The equation of state of the t–J–V model on the dimerized chain

Spin-½ electrons move on an infinite one-dimensional lattice with sites A and B in each cell, and the operators c are projected so that no site is doubly occupied. Each cell's bonds, with the far end's cell offset in brackets, are of two types:
  α (strong): A–B, with t = 1, V = 2, J = 0.3
  β (weak): B–A(1), with t = 0.5, V = 1, J = 0.07
Each site has two bonds.

  H = Σ_bonds [−t T_ij + V n_i n_j + J(S_i·S_j − (1/4) n_i n_j)],

with T_ij = Σ_σ (c†_iσ c_jσ + h.c.), n_i = n_i↑ + n_i↓ and S_i the spin at i. Let e(n) be the ground-state energy per site at n electrons per site. What do bounds on it prove about the chemical potential, the charge gap at n = 1/2 and phase separation?

Bounds are rounded outwards (lower ones down, upper ones up), the lines' intercepts down and trial values Φ up; a tiny safety margin can shift even round values. Percentages come from the printed numbers.

Lower bounds come from Anderson's argument. In a symmetry-averaged state equivalent terms have equal means, so one cell of H − μ Σ n_i has the same mean as any cluster operator h with the same total coefficient for each type of term. That mean is at least the lowest level of h over all particle numbers. All sites are equivalent. The coefficients are optimized on the sites A0 B0 A1 B1 A2, and then on A0 B0 A1 B1 A2 B2 A3 B3 A4 B4, there with T_ij and S_i·S_j allowed on further pairs, in 9 s a point. Sites are named by position, so B1 is site B of cell 1. Upper bounds are from matrix-product states of bond dimension up to 56. The gap between the two is given relative to the energy that the upper bound gains over uncorrelated sites, filled at random.

At n = 1/2, with sites numbered from 1 as listed, the coefficients on five sites, at μ = 1.351, round to
  h = −0.167 T_12 − 0.833 T_34 − 0.279 T_23 − 0.221 T_45 + 0.26 S_1·S_2 + 0.04 S_3·S_4 + 0.033 S_2·S_3 + 0.037 S_4·S_5 + 0.456 n_1 n_2 + 1.469 n_3 n_4 + 0.538 n_2 n_3 + 0.4445 n_4 n_5 − 0.155 n_1 − 0.414 n_2 − 0.983 n_3 − 0.935 n_4 − 0.215 n_5.
With 0, 1, 2, … electrons the lowest levels are about 0.00, −1.84, −2.180, −2.181, −1.88, −0.03. The proved minimum gives e ≥ [−2.1810 + 1.351]/2 = −0.4150. A separate certificate, not shown, has less rounded coefficients, and its own minimum over all particle numbers gives −0.4149.

The table's other lower bounds, including all those on 10 sites, come from separate certificates that are not shown. Unless stated otherwise, what follows uses the better lower bound in each row. Each certificate holds at every density, as a line of slope μ below e(n).
n | lower bound, 5 sites | lower bound, 10 sites | upper bound | uncorrelated sites | gap | the better bound's line
1/6 | −0.2501 | −0.2412 | −0.2381 | 0.0404 | 1.1% | −0.0214 − 1.319n
1/4 | −0.3512 | −0.3370 | −0.3324 | 0.0909 | 1.1% | −0.0923 − 0.979n
1/3 | −0.4171 | −0.4003 | −0.3942 | 0.1615 | 1.1% | −0.2387 − 0.485n
1/2 | −0.4149 | −0.4089 | −0.4082 | 0.3634 | 0.091% | −1.0959 + 1.374n
2/3 | 0.0352 | 0.0535 | 0.0601 | 0.6461 | 1.1% | −2.0865 + 3.21n
3/4 | 0.3261 | 0.3426 | 0.3477 | 0.8177 | 1.1% | −2.4167 + 3.679n
5/6 | 0.6494 | 0.6622 | 0.6654 | 1.0095 | 0.93% | −2.6587 + 3.985n
Exactly, e(0) = 0.

Since e is convex, its slopes on either side of n lie between those of any chords to a lower and a higher density. The best chords give:
  n = 1/6: μ ≥ (−0.2412 − 0)/(1/6) ≥ −1.45 and μ ≤ (−0.3324 + 0.2412)/(1/12) ≤ −1.09
  n = 1/4: μ ≥ (−0.3370 + 0.2381)/(1/12) ≥ −1.19 and μ ≤ (−0.3942 + 0.3370)/(1/12) ≤ −0.68
  n = 1/3: μ ≥ (−0.4003 + 0.3324)/(1/12) ≥ −0.82 and μ ≤ (−0.4082 + 0.4003)/(1/6) ≤ −0.04
  n = 1/2: μ ≥ (−0.4089 + 0.3942)/(1/6) ≥ −0.09 and μ ≤ (0.0601 + 0.4089)/(1/6) ≤ 2.82
  n = 2/3: μ ≥ (0.0535 + 0.4082)/(1/6) ≥ 2.77 and μ ≤ (0.3477 − 0.0535)/(1/12) ≤ 3.54
  n = 3/4: μ ≥ (0.3426 − 0.0601)/(1/12) ≥ 3.39 and μ ≤ (0.6654 − 0.3426)/(1/12) ≤ 3.88
  n = 5/6: μ ≥ (0.6622 − 0.3477)/(1/12) ≥ 3.77
The charge gap at n = 1/2, the jump of the slope, is at most 2.82 + 0.09 = 2.91. Chords cannot show that it is positive.

If two densities coexist, e is linear between them. That rules out these pairs, and any that enclose them:
  0 and 1/4: mixed with weights 1/3 and 2/3, they have energy at least −0.2247, but e(1/6) ≤ −0.2381;
  1/6 and 1/3: mixed with weights 1/2 and 1/2, they have energy at least −0.3208, but e(1/4) ≤ −0.3324;
  1/4 and 1/2: mixed with weights 2/3 and 1/3, they have energy at least −0.3610, but e(1/3) ≤ −0.3942;
  1/3 and 2/3: mixed with weights 1/2 and 1/2, they have energy at least −0.1734, but e(1/2) ≤ −0.4082;
  1/2 and 3/4: mixed with weights 1/3 and 2/3, they have energy at least 0.0921, but e(2/3) ≤ 0.0601;
  2/3 and 5/6: mixed with weights 1/2 and 1/2, they have energy at least 0.3578, but e(3/4) ≤ 0.3477.

At a given μ the density minimizes e − μn. A line a + sn and a trial value Φ of e − μn then require a + (s − μ)n ≤ Φ.
  At μ = −0.5 the state with n = 1/3 reaches −0.2275, so n ≥ (−0.2275 + 0.0923)/(−0.979 + 0.5) ≥ 0.28 and n ≤ (−0.2275 + 1.0959)/(1.374 + 0.5) ≤ 0.47.
  At μ = 1 the state with n = 1/2 reaches −0.9082, so n ≥ (−0.9082 + 0.2387)/(−0.485 − 1) ≥ 0.45 and n ≤ (−0.9082 + 1.0959)/(1.374 − 1) ≤ 0.51.
  At μ = 2 the state with n = 1/2 reaches −1.4082, so n ≥ (−1.4082 + 1.0959)/(1.374 − 2) ≥ 0.49 and n ≤ (−1.4082 + 2.0865)/(3.21 − 2) ≤ 0.57.
  At μ = 3 the state with n = 2/3 reaches −1.9399, so n ≥ (−1.9399 + 1.0959)/(1.374 − 3) ≥ 0.51 and n ≤ (−1.9399 + 2.0865)/(3.21 − 3) ≤ 0.70.